Anticommuting sets for seven Pauli strings on two qubits

Each site has a spin ½ with Pauli matrices X, Y, Z, and a string is a product of these. Enclose the lowest eigenvalue E₀ of
  (a) H = −X₁ − 2X₂ + 4Y₂ − 3Z₁X₂ + 3Z₁Z₂ − Y₁Z₂ − Z₁Y₂
  (b) H = 2X₁ − 3X₂ + Y₂ − 2Z₁X₂ + Z₁Z₂ − 2Y₁Z₂ − Z₁Y₂
  (c) H = −X₁ + X₂ + Y₂ + Z₁X₂ + Z₁Z₂ + Y₁Z₂ + Z₁Y₂

Bounds are rounded outwards (lower ones down, upper ones up). Percentages come from the rounded numbers as printed.

(a) Giving each term its own lowest eigenvalue, E₀ ≥ −15. These terms anticommute:
  X₁ with Z₁X₂, Z₁Z₂, Y₁Z₂, Z₁Y₂
  X₂ with Y₂, Z₁Z₂, Y₁Z₂, Z₁Y₂
  Y₂ with Z₁X₂, Z₁Z₂, Y₁Z₂
  Z₁X₂ with Z₁Z₂, Z₁Y₂
  Z₁Z₂ with Y₁Z₂, Z₁Y₂
A sum Σ aP of mutually anticommuting strings squares to Σ a², so it is at least −√(Σ a²). Splitting the terms into such groups,
  −X₁ − 3Z₁X₂ − Z₁Y₂ ≥ −√(1 + 9 + 1) = −√11
  −2X₂ + 3Z₁Z₂ − Y₁Z₂ + 4Y₂ ≥ −√(4 + 9 + 1 + 16) = −√30
and E₀ ≥ −√11 − √30 ≥ −8.7939.

Putting a = ⟨P⟩ gives Σ⟨P⟩² ≤ 1 on any such set. These inequalities can be added with weights, even where the sets overlap. The weighted sets
  3 × {X₂, Y₂, Z₁Z₂, Y₁Z₂}
  2 × {Y₂, Z₁X₂, Z₁Z₂}
  2 × {X₁, Z₁X₂, Z₁Z₂, Z₁Y₂}
add up to 2⟨X₁⟩² + 3⟨X₂⟩² + 5⟨Y₂⟩² + 4⟨Z₁X₂⟩² + 7⟨Z₁Z₂⟩² + 3⟨Y₁Z₂⟩² + 2⟨Z₁Y₂⟩² ≤ 7. By Cauchy–Schwarz, with each squared coupling divided by its coefficient in that sum,
  ⟨H⟩² ≤ 7·(1/2 + 4/3 + 16/5 + 9/4 + 9/7 + 1/3 + 1/2) = 3949/60,
so E₀ ≥ −8.1128.

For an upper bound, take the state (unnormalized, with Z = 1 on ↑):
  (4 + 2i)|↑↑⟩ + 7|↑↓⟩ + (2 + 5i)|↓↑⟩ + (3 − 2i)|↓↓⟩ on sites 1 and 2, with ⟨X₁⟩ = 26/37, ⟨X₂⟩ = 16/37, ⟨Y₂⟩ = −22/37, ⟨Y₁Z₂⟩ = 20/37, ⟨Z₁X₂⟩ = 64/111, ⟨Z₁Y₂⟩ = 10/111, ⟨Z₁Z₂⟩ = −15/37
This gives ⟨H⟩ = −26/37 − 2·(16/37) + 4·(−22/37) − 3·(64/111) + 3·(−15/37) − 20/37 − 10/111 = −835/111 ≤ −7.5225.

Hence −8.1128 ≤ E₀ ≤ −7.5225, a gap of 7.8% of the trial energy's depth below the spectrum's mean (at 0). Numerically (uncertified) E₀ ≈ −7.5331, so the lower bound has 98% of the slack. In the numerical ground state the sets have Σ⟨P⟩² ≈ 1.00, 0.88, 1.00. Equality in the bound would need, among other things, ⟨Z₁Y₂⟩ ≈ 0.43, ⟨X₂⟩ ≈ 0.58 and ⟨Y₂⟩ ≈ −0.69, where that state has 0.05, 0.42 and −0.62.

(b) Term by term, E₀ ≥ −12. Grouping the terms,
  2X₁ − 2Z₁X₂ − Z₁Y₂ ≥ −√(4 + 4 + 1) = −3
  −3X₂ + Z₁Z₂ − 2Y₁Z₂ + Y₂ ≥ −√(9 + 1 + 4 + 1) = −√15
and E₀ ≥ −3 − √15 ≥ −6.8730.

The weighted sets
  5 × {X₂, Y₂, Z₁Z₂, Y₁Z₂}
  4 × {X₁, Z₁X₂, Z₁Z₂, Z₁Y₂}
add up to 4⟨X₁⟩² + 5⟨X₂⟩² + 5⟨Y₂⟩² + 4⟨Z₁X₂⟩² + 9⟨Z₁Z₂⟩² + 5⟨Y₁Z₂⟩² + 4⟨Z₁Y₂⟩² ≤ 9. By Cauchy–Schwarz,
  ⟨H⟩² ≤ 9·(4/4 + 9/5 + 1/5 + 4/4 + 1/9 + 4/5 + 1/4) = 929/20,
so E₀ ≥ −6.8155.

For an upper bound, take the state:
  5|↑↑⟩ + 6|↑↓⟩ + (−2 + i)|↓↑⟩ + (−2 − i)|↓↓⟩ on sites 1 and 2, with ⟨X₁⟩ = −44/71, ⟨X₂⟩ = 66/71, ⟨Y₂⟩ = 8/71, ⟨Y₁Z₂⟩ = 22/71, ⟨Z₁X₂⟩ = 54/71, ⟨Z₁Y₂⟩ = −8/71, ⟨Z₁Z₂⟩ = −11/71
This gives ⟨H⟩ = 2·(−44/71) − 3·(66/71) + 8/71 − 2·(54/71) − 11/71 − 2·(22/71) + 8/71 = −433/71 ≤ −6.0985.

Hence −6.8155 ≤ E₀ ≤ −6.0985, a gap of 12% of the trial energy's depth below the spectrum's mean (at 0). Numerically E₀ ≈ −6.1169, so the lower bound has 97% of the slack. In the ground state the sets have Σ⟨P⟩² ≈ 1.00, 1.00. Equality in the bound would need, among other things, ⟨Z₁Y₂⟩ ≈ 0.33, ⟨Y₁Z₂⟩ ≈ 0.53 and ⟨Y₂⟩ ≈ −0.26, where that state has −0.15, 0.33 and 0.06.

(c) Term by term, E₀ ≥ −7. Grouping the terms,
  −X₁ + Z₁X₂ + Z₁Z₂ + Z₁Y₂ ≥ −√(1 + 1 + 1 + 1) = −2
  X₂ + Y₁Z₂ + Y₂ ≥ −√(1 + 1 + 1) = −√3
and E₀ ≥ −2 − √3 ≥ −3.7321.

The weighted sets
  1 × {X₂, Y₂, Z₁Z₂, Y₁Z₂}
  1 × {X₁, Z₁X₂, Z₁Z₂, Z₁Y₂}
add up to ⟨X₁⟩² + ⟨X₂⟩² + ⟨Y₂⟩² + ⟨Z₁X₂⟩² + 2⟨Z₁Z₂⟩² + ⟨Y₁Z₂⟩² + ⟨Z₁Y₂⟩² ≤ 2. By Cauchy–Schwarz,
  ⟨H⟩² ≤ 2·(1 + 1 + 1 + 1 + 1/2 + 1 + 1) = 13,
so E₀ ≥ −√13 ≥ −3.6056.

For an upper bound, take the state:
  (2 − 2i)|↑↑⟩ − 4|↑↓⟩ − 2i|↓↑⟩ + (−1 − i)|↓↓⟩ on sites 1 and 2, with ⟨X₁⟩ = 8/15, ⟨X₂⟩ = ⟨Z₁Y₂⟩ = −2/5, ⟨Y₂⟩ = ⟨Z₁X₂⟩ = −2/3, ⟨Y₁Z₂⟩ = −8/15, ⟨Z₁Z₂⟩ = −1/3
This gives ⟨H⟩ = −8/15 − 2/5 − 2/3 − 2/3 − 1/3 − 8/15 − 2/5 = −53/15 ≤ −3.5333.

Hence −3.6056 ≤ E₀ ≤ −3.5333, a gap of 2.0% of the trial energy's depth below the spectrum's mean (at 0). Numerically E₀ ≈ −3.5576, so the lower bound has 66% of the slack. In the ground state the sets have Σ⟨P⟩² ≈ 1.00, 1.00. Equality in the bound would need, among other things, ⟨X₁⟩ ≈ 0.55, ⟨X₂⟩ ≈ −0.55 and ⟨Y₁Z₂⟩ ≈ −0.55, where that state has 0.48, −0.48 and −0.48.